Ising model on the hcp lattice, with J₁, J₁′, J₃, J₄, J₄′ and h

The infinite hcp lattice consists of the integer points (x, y, z) with x − y ≡ 0 mod 3 for even z and x − y ≡ 1 mod 3 for odd z, with metric R² = x² + xy + y² + 2z². Each site has a spin σ = ±1, and H = Σ J σᵢσⱼ − Σ h σᵢ, counting each pair once, with couplings labelled by symmetry class.

class | R² | example | pairs per site
1 | 3 | (0,0,0) to (1,1,0), Δz = 0 | 3
1′ | 3 | (0,0,0) to (1,0,1), Δz = ±1 | 3
3 | 8 | (0,0,0) to (0,0,2) | 1
4 | 9 | (0,0,0) to (2,1,1), Δz = ±1 | 6
4′ | 9 | (0,0,0) to (3,0,0), Δz = 0 | 3

Bound the ground-state energy per site, E₀, for (J₁, J₁′, J₃, J₄, J₄′, h) = (5, −3, −3, −1, 2, 17) and (12, 10, −8, 6, 2, 75).

With spatial averages M = ⟨σ⟩ and C = ⟨σᵢσⱼ⟩, the energy per site is E = 3J₁C₁ + 3J₁′C₁′ + J₃C₃ + 6J₄C₄ + 3J₄′C₄′ − hM. An inequality that holds in every state of a small cluster can be averaged over all the cluster's symmetry images. That makes it a linear constraint on these moments in any configuration, periodic or not. Below, a, b, c, … are the values on a cluster's sites, in order, and brackets give the classes of their pairs. Each step adds a constraint that the last optimum violates, and minimizes E again. The steps were picked from a wider search, with the final certificate known.

For (5, −3, −3, −1, 2, 17), E = −17M + 15C₁ − 9C₁′ − 3C₃ − 6C₄ + 6C₄′. Term by term, E ≥ −56 at the moments (M, C₁, C₁′, C₃, C₄, C₄′) = (1, −1, 1, 1, 1, −1).
On the pair a (0,0,0), b (1,1,0) [in class 1], L₁ = ⟨(1−a)(1−b)⟩ = 1 − 2M + C₁ ≥ 0. It was −2 at the last optimum; now linear programming gives E ≥ −39 at (0, −1, 1, 1, 1, −1).
On the equilateral triangle a (0,0,0), b (1,1,0), c (1,0,1) [ab in class 1; ac, bc in 1′], ⟨(a+b−c)²⟩ = 3 + 2C₁ − 4C₁′ ≥ 1, as the sum is odd, so L₂ = 1 + C₁ − 2C₁′ ≥ 0. It was −2; now E ≥ −30 at (0, −1, 0, 1, 1, −1).
On (0,0,0), (3,0,0), (0,3,0) [all pairs in class 4′], (a+b+c)² ≥ 1 gives L₃ = 1 + 3C₄′ ≥ 0. It was −2; now E ≥ −26 at (0, −1, 0, 1, 1, −1/3).
On (0,0,0), (−1,2,0), (2,1,1) [ab in 1; ac, bc in 4], (a+b−c)² ≥ 1 gives L₄ = 1 + C₁ − 2C₄ ≥ 0. It was −2; now E ≥ −22 at (1, 1, 1, 1, 1, −1/3).
On (0,0,0), (3,0,0) [in class 4′], L₅ = ⟨(1−a)(1−b)⟩ = 1 − 2M + C₄′ ≥ 0. It was −4/3; now E ≥ −62/3 at (1/3, −1/3, 1/3, 1, 1/3, −1/3).
On the tetrahedron a (0,0,0), b (1,1,0), c (0,3,0), d (1,0,1) [ab, bc in 1; ad, bd in 1′; cd in 4; ac in 4′], ⟨(a+b+c−d−1)²⟩ = 5 − 4M + 4C₁ − 4C₁′ − 2C₄ + 2C₄′ ≥ 1, so L₆ = 2 − 2M + 2C₁ − 2C₁′ − C₄ + C₄′ ≥ 0. It was −2/3; now E ≥ −37/2 at (0, −1, −1/6, 1, 0, −1/3).
On the rhombus a (2,−1,0), b (0,0,0), c (3,0,0), d (1,1,0) [ab, ac, ad, bd, cd in 1; bc in 4′], ⟨(a+b+c+d−1)²⟩ = 5 − 8M + 10C₁ + 2C₄′ ≥ 1, so L₇ = 2 − 4M + 5C₁ + C₄′ ≥ 0. It was −10/3; now E ≥ −67/4 at (1/2, 0, 1/4, 1, 1/2, 0).
On the tetrahedron a (0,0,0), b (1,1,0), c (−1,2,0), d (0,−1,1) [ab, ac, bc in 1; ad in 1′; bd, cd in 4], ⟨(a+b+c−d−1)²⟩ = 5 − 4M + 6C₁ − 2C₁′ − 4C₄ ≥ 1, so L₈ = 2 − 2M + 3C₁ − C₁′ − 2C₄ ≥ 0. It was −1/4; now E ≥ −33/2 at (1/2, 0, 1/3, 1, 1/3, 0).
The certificate is E + 33/2 = (7/8)L₁ + (11/8)L₅ + 4L₆ + (5/8)L₇ + L₈ + 3(1 − C₃), in which no term is negative. From above, a search of periodic cells suggests σ = −1 only at (0,0,0), (1,3,1), with periods (0,0,2), (2,2,0), (−2,4,0) (8-site cell). Per cell 12 of 24, 8 of 24, 0 of 8, 16 of 48 and 12 of 24 pairs are antiparallel, which matches the optimum, so E₀ = −33/2.
Relative to the ordering energy (a uniformly random configuration’s energy minus this one’s), 33/2, the gap went 239%, 136%, 82%, 58%, 33%, 25%, 12%, 1.5%, 0, and dropping one constraint reopens it to 2.4% (L₁), 3.7% (L₅), 8.3% (L₆), 6.4% (L₇) or 1.5% (L₈). For general couplings the multipliers are (24J₄ + 5h − 6J₁ − 12J₁′ − 30J₄′)/8 on L₁, (12J₁′ + 18J₄′ + h − 6J₁ − 24J₄)/8 on L₅, 2J₄ − 2J₁′ on L₆, (6J₁ + 4J₁′ + 8J₄ + 6J₄′ − h)/8 on L₇, J₁′ − 4J₄ on L₈ and −J₃ on (1 − C₃). Varying J₄ alone, the proof holds for −31/24 ≤ J₄ ≤ −3/4.

For (12, 10, −8, 6, 2, 75), E = −75M + 36C₁ + 30C₁′ − 8C₃ + 36C₄ + 6C₄′. With L₁ to L₈, E ≥ −223/2 at (1/2, 0, −1, 1, −1, 0).
On (0,0,0), (2,1,1) [in class 4], L₉ = ⟨(1−a)(1−b)⟩ = 1 − 2M + C₄ ≥ 0. It was −1; now E ≥ −448/5 at (0, −3/5, −1, 1, −1, 1).
On the sites of L₈, ⟨(a+b+c+d−1)²⟩ = 5 − 8M + 6C₁ + 2C₁′ + 4C₄ ≥ 1, so L₁₀ = 2 − 4M + 3C₁ + C₁′ + 2C₄ ≥ 0. It was −14/5; now E ≥ −65 at (1/3, 1/3, −1, 1, −1/3, −1/3).
On the tetrahedron a (0,0,0), b (0,3,0), c (1,0,1), d (−1,1,1) [cd in 1; ac, ad in 1′; bc, bd in 4; ab in 4′], ⟨(a+b+c+d−1)²⟩ = 5 − 8M + 2C₁ + 4C₁′ + 4C₄ + 2C₄′ ≥ 1, so L₁₁ = 2 − 4M + C₁ + 2C₁′ + 2C₄ + C₄′ ≥ 0. It was −2; now E ≥ −103/2 at (1/2, 0, −1, 1, 1/2, 1).
On (0,0,0), (1,0,1) [in class 1′], L₁₂ = ⟨(1−a)(1−b)⟩ = 1 − 2M + C₁′ ≥ 0. It was −1; now E ≥ −50 at (0, 0, −1, 1, −1/2, 1).
On a (2,−1,0), b (0,0,0), c (3,0,0), d (−1,2,0), e (2,2,0), f (0,3,0), g (3,−1,1), k (1,0,1), l (−1,1,1), m (2,1,1), o (0,2,1), p (1,3,1), add these lines, whose means follow the arrows:
  −2(a + b + c + d + e + f + g + k + l + m + o + p) → −24M
  ab + ac + bd + ce + df + ef + gk + gm + kl + lo + mp + op → 12C₁
  ag + ak + bk + bl + cg + cm + dl + do + em + ep + fo + fp → 12C₁′
  al + ao + bg + bm + co + cp + dm + dp + eg + ek + fk + fl → 12C₄
Over 2¹² states the least sum is −12, so L₁₃ = 1 − 2M + C₁ + C₁′ + C₄ ≥ 0. It was −1/2; now E ≥ −91/2 at (1/2, 0, 0, 1, 0, 0).
The certificate is E + 91/2 = (3/2)L₅ + (3/4)L₉ + (21/4)L₁₀ + (9/2)L₁₁ + (63/4)L₁₃ + 8(1 − C₃). Take σ = −1 only at (0,0,0), (0,2,1), with periods (0,0,2), (2,2,0), (−2,4,0) (8-site cell, D0₁₉ order). Per cell 12 of 24, 12 of 24, 0 of 8, 24 of 48 and 12 of 24 pairs are antiparallel, which matches the optimum, so E₀ = −91/2.
Relative to the ordering energy, 91/2, the gap went 145%, 97%, 43%, 13%, 9.9%, 0, and dropping one constraint reopens it to 3.3% (L₉), 5.5% (L₁₀), 3.3% (L₁₁) or 9.9% (L₁₃). Dropping just L₅ costs nothing. The simpler choice of σ = −1 only where x + y ≡ 0 mod 2 (4-site cell, B19 order) has moments (0, −1/3, −1/3, 1, −1/3, −1/3), so the certificate's nonzero terms are L₅ = 2/3 and L₉ = 2/3, and it lies (3/2)·(2/3) + (3/4)·(2/3) = 3/2 above the lower bound.

The searches whose results were kept took 2 s.